First hole band in a continuum model of twisted bilayer MoS₂ at 2.5°, with a 40 meV bias

Take a moiré period of 7.2 nm and a mass of 0.55 mₑ, rounded so that a wave p = (h, j), in reciprocal vectors 60° apart, costs 70|p|² = 70(h² + hj + j²) meV. Summing over g = (1, 0), (−1, 1), (0, −1), and with illustrative couplings, one valley's holes see −30 Σ cos(g·r + 90°) + 20 in layer 1 and −30 Σ cos(g·r − 90°) − 20 in layer 2. Tunnelling out of layer 2 multiplies by −13 Σ exp(iq·r), over q = (−1/3, −1/3), (2/3, −1/3), (−1/3, 2/3). Bloch vector k has p = k + G + K in layer 1 and k + G − K in layer 2, with K = (1/3, 1/3). G is any reciprocal vector. With bands E₁(k) ≤ E₂(k) ≤ …, bound the first one's width W and the gap Δ = min E₂ − max E₁, and test whether the band is topological.

Bounds not marked as approximate are rounded outwards (lower ones down, upper ones up), scaled squared distances up and margins down. Percentages and bounds on W and Δ come from the printed numbers.

The potential is at least −98 and the tunnelling at most 39 in norm, so H ≥ 70|p|² − 137. Using that on the waves beyond a cutoff, in the Schur complement, gives a lower matrix to set against Ritz's. At Γ and ±K, combine each wave with its turns by 120°, which takes (1, 0) to (−1, 1), and by 240°, weighted by 1, ωᵐ and ω²ᵐ, with ω = exp(2πi/3). H conserves this rotation index m, and the waves with |p|² ≤ 1/3 give these small matrices:

k | m | layer: diagonal entry | size of coupling | lowest level ≤ | with more waves
Γ | 0 | 1: 70/3 + 20 − 30 cos 90° = 130/3; 2: 70/3 − 20 − 30 cos 90° = 10/3 | 26 | −9.46 | [−13.21, −13.20]
Γ | 1 | 1: 70/3 + 20 − 30 cos 210° ≈ 69.314; 2: 70/3 − 20 − 30 cos 210° ≈ 29.314 | 13 | 25.47 | [6.33, 6.34]
Γ | 2 | 1: 70/3 + 20 − 30 cos 330° ≈ 17.35; 2: 70/3 − 20 − 30 cos 330° ≈ −22.65 | 13 | −26.50 | [−34.81, −34.80]
K | 0 | 1: 70/3 + 20 − 30 cos 90° = 130/3; 2: −20 | 13√3 | −27.18 | [−42.18, −42.17]
K | 1 | 1: 70/3 + 20 − 30 cos 330° ≈ 17.353 | – | 17.36 | [3.40, 3.41]
K | 2 | 1: 70/3 + 20 − 30 cos 210° ≈ 69.314 | – | 69.32 | [21.06, 21.07]
−K | 0 | 1: 20; 2: 70/3 − 20 − 30 cos 90° = 10/3 | 13√3 | −12.34 | [−19.02, −19.01]
−K | 1 | 2: 70/3 − 20 − 30 cos 330° ≈ −22.647 | – | −22.64 | [−34.37, −34.36]
−K | 2 | 2: 70/3 − 20 − 30 cos 210° ≈ 29.314 | – | 29.32 | [8.67, 8.68]

In the whole zone |k| ≤ 1/√3, and one lower matrix serves for all levels below 5 if the omitted waves lie higher:

waves | omitted waves at least | upper − lower for E₁ and E₂ at the corners
24 | 70(√(13/3) − 1/√3)² − 137 ≈ 21 | up to about 28
42 | 70(√(19/3) − 1/√3)² − 137 ≈ 126 | up to about 0.17
72 | 70(√(31/3) − 1/√3)² − 137 ≈ 350 | up to about 0.0013

The rotations and a mirror with complex conjugation leave 1/6 of the zone, a triangle with corners Γ = (0, 0), K′ = (2/3, −1/3) and K = (1/3, 1/3) (K′ is equivalent to −K). Cut it into cells, and let μ ≤ E₁ be the lower matrix's least eigenvalue. For any point c, μ − 70|k − c|² is concave in k, so its least value at the corners bounds the whole cell. With rounded entries, four triangles give E₁ ≥ −44.09:

corners | μ there | c | 70 × squared distance to c | least difference
Γ, (1/3, −1/6), (1/6, 1/6) | −34.81, −35.80, −38.82 | (0.19, 0.09) | 4.30, 3.48, 0.33 | −39.28
(1/6, 1/6), (1/3, −1/6), K | −38.82, −35.80, −42.18 | (0.33, 0.17) | 1.91, 7.86, 1.91 | −44.09
(1/3, −1/6), (1/2, 0), K | −35.80, −38.78, −42.18 | (0.33, 0.17) | 7.86, 2.03, 1.91 | −44.09
(1/3, −1/6), K′, (1/2, 0) | −35.80, −34.37, −38.78 | (0.46, −0.04) | 3.37, 4.77, 0.34 | −39.17

From above, freeze each cell's lowest state at its centre. Its energy is convex in k, so the corners prove E₁ ≤ −30.40:

corners | frozen state's energy there
Γ, (1/3, −1/6), (1/6, 1/6) | −32.03, −33.88, −36.10
(1/6, 1/6), (1/3, −1/6), K | −38.50, −30.44, −39.81
(1/3, −1/6), (1/2, 0), K | −30.40, −38.46, −39.85
(1/3, −1/6), K′, (1/2, 0) | −33.79, −31.53, −36.09

E₂ is bounded from below like E₁, after adding to the lower matrix a large multiple of the projector on the centre's lowest state, which has rank one. Conversely, E₁ ≤ −42.177 at K, E₁ ≥ −34.362 at −K and E₂ ≤ −19.012 at K′, so Δ ≤ 15.350 and W ≥ 7.815. The slack is the distance to that, as a share of it. Now bisect the worst cell repeatedly, each half keeping its parent's bound if that is better. Here the corner values and distances aren't rounded.

triangles, at most | min E₁ ≥ | max E₁ ≤ | min E₂ ≥ | W ≤ | slack | time
4 | −43.95 | −30.40 | −19.95 | 13.55 | 73% | 0.1 s
16 | −42.19 | −33.73 | −19.02 | 8.46 | 8.3% | 0.6 s
64 | −42.187 | −34.361 | −19.013 | 7.826 | 0.14% | 1.0 s

So 7.815 ≤ W ≤ 7.826 and 15.348 ≤ Δ ≤ 15.350 meV. The band is isolated, with Δ/W ≥ 1.9, and has m = 2, 0 and 1 at Γ, K and −K. Up to sign, their sum is the Chern number modulo 3, so that is a multiple of 3, perhaps zero.

As the bias (half of which is added to layer 1, and half taken from the last layer) varies from its 40 meV, these are the lowest state's m and the least margin by which it lies below the next:

bias | Γ | K | −K
0 | 2, by 11 | 0, by 10 | 0, by 10
5 | 2, by 12 | 0, by 14 | 0, by 6.4
15 | 2, by 16 | 0, by 23 | 1, by 1.1
40 | 2, by 21 | 0, by 45 | 1, by 15
80 | 2, by 25 | 0, by 59 | 1, by 24

So bands 1 and 2 touch at −K between 5 and 15.